Zero-point energy of FGaCl with the exact kinetic energy

In FGaCl, let ρ₁ and ρ₂ be the vectors from the central Ga to F and Cl, in units of 1.772 and 2.184 Å, and θ the angle between them. Put uᵢ = 1/|ρᵢ|, zᵢ = 1 − uᵢ and d = cos θ + 0.475. With the commonest isotopes and the centre of mass removed, in cm⁻¹,

H = −0.2826∇₁² − 0.1011∇₂² − (0.2791∇₁ + 0.2264∇₂)² + V₁ + V₂ + (0.2826u₁² + 0.1011u₂²)(31700d² − 8100d³) + W,
V₁ = 282000z₁² − 366000z₁³ + 10000000z₁⁶,
V₂ = 230000z₂² − 379000z₂³ + 30000000z₂⁶,
W = 16000z₁z₂ + 810z₁u₁d + 2700z₂u₂d.

The potential was fitted to B3LYP/def2-TZVPP gradients near equilibrium, except for the sixth powers, which were added to keep each Vᵢ above most of its quadratic term. The rounded numbers define H. Bound the lowest of its levels E₀ ≤ E₁ ≤ … with zero angular momentum. All claims are about this model, not about experiment.

Bounds, including any figure marked "at least", are rounded outwards (lower ones down, upper ones up), and the coefficients of inequalities in the safe direction. Gaps and percentages come from the printed bounds.

Three steps lead to a solvable operator below H. The term with the sum of gradients is the central Ga atom's kinetic energy, which is nonnegative and is dropped. By Sturm's theorem V₁ ≥ 224000z₁² and V₂ ≥ 188000z₂². And completing squares, 16000z₁z₂ ≥ −6460z₁² − 9910z₂², 810z₁u₁d ≥ −215z₁² − 2700·0.2826u₁²d² and 2700z₂u₂d ≥ −6680z₂² − 2700·0.1011u₂²d².

At zero angular momentum ψ depends only on the lengths ρᵢ and on c = cos θ, and on ρ₁ρ₂ψ each −∇ᵢ² acts as −∂²/∂ρᵢ² + uᵢ²L², with L² = −∂_c(1 − c²)∂_c. What is left therefore separates, since both bonds see the same angular operator L² + 29000d² − 8100d³. Its lowest levels λ are at least 148.87, 446.86 and 743.11, as found in Legendre polynomials with the potential among high degrees replaced by its minimum.

Each bond is then a Kratzer problem k(−∂²/∂ρ² + λu²) + Dz², with levels D(1 − g/n²) for g = D/k and n = v + ½ + √(g + λ + ¼), v = 0, 1, …. For Ga–F, k = 0.2826 and D = 224000 − 6460 − 215 = 217325, so g ≈ 769020 and the lowest has n − √g ≈ 0.585019 and an energy of at least 289.67. For Ga–Cl, k = 0.1011 and D = 188000 − 9910 − 6680 = 171410, so g ≈ 1695450 and the lowest has n − √g ≈ 0.557260 and an energy of at least 146.62. Adding the two bonds' energies at the same λ, for quanta (v₁, v₂, angular), gives E₀ ≥ 436.29 from (0, 0, 0), E₁ ≥ 550.37 from (0, 0, 1), E₂ ≥ 663.72 from (0, 0, 2) and E₃ ≥ 698.93 from (0, 1, 0) (200 ms).

That bound on E₀ is 138.4 under the best upper bound below, or 24% of E₀. In the best trial state below (uncertified), the central atom's kinetic energy accounts for 73.2 of it, the lowered stretching curves for 48.4 and the cross terms for 13.4; the other 3.4 is gained by relaxing the state.

Temple's inequality needs a bound on E₁ above E₀ ≈ 574.7, and 550.37 is below it. Call the separable operator H₀. The levels of H₀ + t(H − H₀) rise with t, so a lower bound at one t holds at all larger t, and for H. If at some t a level's Ritz value is under the known bound on the next, Lehmann's method bounds that level and all lower ones from below. Starting from the separable state (0, 0, 2), with 520 functions (29 s):

t | known | Ritz value of the level beneath, at this t | new bounds
0.64 | E₂ ≥ 663.72 | 657.7 | E₁ ≥ 657.7

Now take ρ₁^885.1 exp(−884ρ₁) ρ₂^1230.3 exp(−1229ρ₂) (1 − cos θ)^94(1 + cos θ)^34 times a polynomial in ρ₁, ρ₂ and cos θ. All integrals are rational multiples of its norm (4.3 s). The Ritz energy ε is an upper bound, and with E₁ ≥ 657.7 and the variance σ², Temple's lower bound is ε − σ²/(657.7 − ε), provided that the denominator is positive.

degree | functions | ε | σ² | Temple's bound | gap/E₀
0 | 1 | 579.0 | 2600 | 545.9 | 5.8%
2 | 10 | 575.1 | 348.6 | 570.7 | 0.77%
4 | 35 | 574.71 | 11.86 | 574.56 | 0.026%
6 | 84 | 574.6978 | 0.4954 | 574.6917 | 0.0011%
8 | 165 | 574.69741 | 0.04133 | 574.69691 | 8.7×10⁻⁵%
10 | 286 | 574.697382 | 0.004867 | 574.697323 | 1.0×10⁻⁵%

So 574.697323 ≤ E₀ ≤ 574.697382 for FGaCl. The harmonic frequencies of this H are 638.61, 373.22 and 141.59, and half their sum, 576.71, is too high by at least 2.0. The best state has ⟨z₁⟩ = 0.00236, ⟨z₂⟩ = 0.00183 and ⟨d⟩ = −0.00061, uncertified.

Gaps and ratios use the printed bounds unless stated. Intermediate decimals and uncertified values are each rounded from full precision. The final lower bound is the row of degree 10.